Band minimum with Rashba spin–orbit coupling, in a rectangular lattice with plane group p2mm

A spin-½ particle in the infinite plane has H = p² + 1.5 p₁σy − 1.5 p₂σx + V, where p₁ and p₂ are the components of −i∇ along ∇x and across it (on the side of ∇y), and

V = −0.8 C₁ + 0.5 C₂
C₁ = cos y
C₂ = cos x cos 2y

The coordinates are the phases bᵢ·r of the cell's reciprocal basis, so ∇² = ∂x² + 0.75∂y², with energies in units of ħ²b₁²/2m. Reciprocal vectors G = (h, j) have integer entries, and |G|² = h² + 0.75j². Bound its least energy E₁ over all Bloch vectors.

Bounds are rounded outwards (lower ones down, upper ones up), and squared distances are rounded up. Percentages come from the printed numbers.

Term by term, V ≥ v = −(0.8×1 + 0.5×1) = −1.3. First bound E₀, the least energy of p² + V, whose eigenfunction is positive and so fully symmetric.

function | t = p² | mean square
f₁ = 1 | 0 | 1
f₂ = cos y | 0.75 | 1/2
f₃ = cos x cos y | 1.75 | 1/4
f₄ = cos 2y | 3 | 1/2
f₅ = cos x cos 2y | 4 | 1/4
f₆ = cos x cos 3y | 7.75 | 1/4

C₁f₁ = f₂
C₂f₁ = f₅
Vf₁ = −0.8 f₂ + 0.5 f₅
C₁f₂ = (1/2) f₁ + (1/2) f₄
C₂f₂ = (1/2) f₃ + (1/2) f₆
Vf₂ = −0.4 f₁ + 0.25 f₃ − 0.4 f₄ + 0.25 f₆

Orthogonal to f₁ and f₂, p² + V ≥ t + v ≥ 1 − 1.3 = −0.3. So E = −0.349 is a lower bound if the Schur complement of p² + V − E on f₁ and f₂ is nonnegative. Each other function lowers that by at most the product of its couplings over t + v − E, which leaves [[a, b], [b, c]], with
a = 0.349 − 0.0625/3.049 ≥ 0.3285
c = 0.5495 − 0.015625/0.799 − 0.08/2.049 − 0.015625/6.799 ≥ 0.4886
b = −0.4
As a > 0 and ac ≥ b², E₀ ≥ −0.349. From above, f₁ + u f₂ has energy (−0.8 u + 0.375 u²)/(1 + 0.5 u²), and u = 0.76 gives E₀ ≤ −0.303. More functions give −0.3347 ≤ E₀ ≤ −0.3346.

Without V the least energy is min [p² − 1.5 |p|] = −0.5625, so E₁ ≥ −1.863. Multiplying the minimizing spinor plane wave by that eigenfunction gives E₁ ≤ E₀ − 0.5625 ≤ −0.897. Completing squares, H = (p₁ + 0.75σy)² + (p₂ − 0.75σx)² − 1.125 + V. A gauge field, even a matrix one, can't bring the kinetic energy below that of the spinor's modulus, so this diamagnetic inequality gives E₁ ≥ E₀ − 1.125 ≥ −1.460. Or give a share s of p² to the spin terms and the rest to V, and add the two parts' least energies. These rows include the best of s = 0.1, 0.2, …, 0.9:

s | spin part ≥ | lattice part ≥ | E₁ ≥
0.6 | −0.938 | −0.541 | −1.479
0.8 | −0.704 | −0.709 | −1.413

V's symmetries, with the spin turned to match, and time reversal leave 1/4 of the zone, a quadrilateral with corners Γ = (0, 0), Y = (0, 1/2), X = (1/2, 0) and S = (1/2, 1/2). Keep 142 spinor waves, and use H ≥ p² − 1.5 |p| − 1.3 on the rest, with |p| ≥ |G| − max |k|, in a Schur complement at energy 0.5, to get a lower matrix. Cut the domain into cells, and let μ be the lower matrix's least eigenvalue at k, which is at most the lowest band there. For any point c, μ − |k − c|² is concave in k, so its least value at the corners bounds the whole cell. With rounded entries, eight triangles give E₁ ≥ −1.116:

corners | μ there | c | squared distance to c | least difference
Γ, Y, (1/4, 1/4) | −1.014, −1.013, −1.087 | (0.18, 0.25) | 0.080, 0.080, 0.005 | −1.094
Γ, (1/4, 0), (1/4, 1/4) | −1.014, −1.086, −1.087 | (0.25, 0.13) | 0.076, 0.013, 0.011 | −1.099
(1/4, 0), X, (1/4, 1/4) | −1.086, −1.083, −1.087 | (0.37, 0.13) | 0.028, 0.030, 0.026 | −1.114
(1/4, 1/4), Y, (1/4, 1/2) | −1.087, −1.013, −1.088 | (0.25, 0.38) | 0.013, 0.074, 0.011 | −1.100
(1/4, 1/4), (1/4, 1/2), (3/8, 3/8) | −1.087, −1.088, −1.097 | (0.3, 0.38) | 0.016, 0.014, 0.006 | −1.103
(1/4, 1/4), X, (1/2, 1/4) | −1.087, −1.083, −1.085 | (0.37, 0.13) | 0.026, 0.030, 0.028 | −1.113
(1/4, 1/4), (1/2, 1/4), S | −1.087, −1.085, −1.086 | (0.37, 0.37) | 0.026, 0.028, 0.030 | −1.116
(3/8, 3/8), (1/4, 1/2), S | −1.097, −1.088, −1.086 | (0.37, 0.47) | 0.007, 0.016, 0.018 | −1.104

Ritz's value at about (0.367, 0.500), found by the bisection below, gives E₁ ≤ −1.097020. The slack is the distance to the best upper bound, as a share of E₀ − E₁ ≈ 0.762. Now bisect the worst cell repeatedly, each half keeping its parent's bound if that is better. Here the corner values and distances aren't rounded.

method | E₁ ≥ | slack | time
diamagnetic | −1.460 | 48% | –
sharing, s = 0.8 | −1.413 | 41% | –
two triangles | −1.164 | 8.8% | 45 ms
eight triangles | −1.114 | 2.2% | 0.3 s
30 triangles | −1.0989 | 0.25% | 1.0 s
120 triangles | −1.097057 | 0.0049% | 4.1 s

So −1.097057 ≤ E₁ ≤ −1.097020. At Γ the band is at least −1.014, so the minimum isn't there. The spin terms gain between 1.35 and 1.36 times what they do without V. At other couplings:

spin–orbit terms times | E₀ − E₁ | without V | a near-best k
0.5 | [0.226, 0.227] | 0.141 | (0.32, 0.50)
1 | [0.762, 0.763] | 0.563 | (0.37, 0.50)
1.5 | [1.551, 1.553] | 1.266 | (0, 0.25)